The Neumann gap of a polyomino of 13 squares

· A · B ·
C D E F ·
G · H · ·
I · J K L
M · · · ·

With ∂ψ/∂n = 0 on the boundary of these 13 unit squares, the continuum −∇² has λ₁ = 0. Bound λ₂. Does the Payne–Weinberger bound for convex regions survive?

Bounds are rounded outwards (lower ones down, upper ones up). Widths and ratios come from the printed bounds.

Let m be the mean of ψ on a square. Over adjacent pairs, Σ(m − m′)² ≤ ∫|∇ψ|², and the variance within the squares is at most ∫|∇ψ|²/π². Adding the variances between and within them gives 1/λ₂ ≤ 1/a + 1/π², where a is the gap of the squares' graph Laplacian.

The graph is a tree. Join every pair of squares by its path. By Cauchy–Schwarz, 13/a is at most the largest total length of the paths through one link.

link | smaller side | sizes | each side's summed distances to it | total length
DE | ACDGIM | 6, 7 | 11, 13 | 6×7 + 7×11 + 6×13 = 197
CD | CGIM | 4, 9 | 6, 21 | 4×9 + 9×6 + 4×21 = 174
EH | HJKL | 4, 9 | 6, 20 | 4×9 + 9×6 + 4×20 = 170
CG | GIM | 3, 10 | 3, 30 | 3×10 + 10×3 + 3×30 = 150
HJ | JKL | 3, 10 | 3, 29 | 3×10 + 10×3 + 3×29 = 147
GI | IM | 2, 11 | 1, 40 | 2×11 + 11×1 + 2×40 = 113
JK | KL | 2, 11 | 1, 39 | 2×11 + 11×1 + 2×39 = 111
EF | BF | 2, 11 | 1, 27 | 2×11 + 11×1 + 2×27 = 87
IM | M | 1, 12 | 0, 51 | 12 + 51 = 63
KL | L | 1, 12 | 0, 50 | 12 + 50 = 62
BF | B | 1, 12 | 0, 38 | 12 + 38 = 50
AD | A | 1, 12 | 0, 30 | 12 + 30 = 42

So a ≥ 13/197 and λ₂ ≥ 0.0655. The Laplacian has the diagonal (1, 1, 2, 3, 3, 2, 2, 2, 2, 2, 2, 1, 1). With 0.096 taken off it, the pivots are 0.904, 0.904, 1.90, 1.27, 2.12, 0.326, 0.965, 0.512, 0.390, −2.45, 2.31, 0.472, 6.1×10⁻⁵. Only J's is negative, so a > 0.096 and λ₂ ≥ 0.0950. From above, try a bilinear ψ with these corner values:

  ·   3   4  −6  −6   ·
  9   5   1  −5  −6   ·
 12   9  −3  −6  −6   ·
 18  18 −11 −13 −18 −19
 22  22 −14 −15 −18 −19
 24  24   ·   ·   ·   ·

Summed from A to M, ∫|∇ψ|² = (40 + 4 + 148 + 448 + 168 + 4 + 360 + 376 + 96 + 52 + 106 + 6 + 24)/6 = 916/3, ∫ψ² = (394 + 1192 + 2830 + 532 + 462 + 1192 + 7488 + 2638 + 14448 + 6346 + 9268 + 12324 + 19056)/36 = 39085/18 and ∫ψ = 3/2. Without its mean, ψ gives λ₂ ≤ 0.141. On triangles of diameter h, Crouzeix–Raviart elements with Liu's correction, and conforming linear ones, give these lower and upper bounds:

h | edges | lower | upper | width/upper | time
1 | 92 | 0.107 | 0.144 | 26% | 10 ms
1/2 | 340 | 0.116 | 0.132 | 12% | 20 ms
1/4 | 1304 | 0.1207 | 0.1265 | 4.6% | 40 ms
1/8 | 5104 | 0.1223 | 0.1247 | 1.9% | 0.2 s (also bounding λ₃ to λ₆)

The farthest corners are 4 apart across and 5 in height. For a convex region, Payne and Weinberger would give λ₂ ≥ π²/41 ≥ 0.2407. Here that is false: it is 1.93 times the upper bound 0.1247, and the bilinear trial state already refutes it.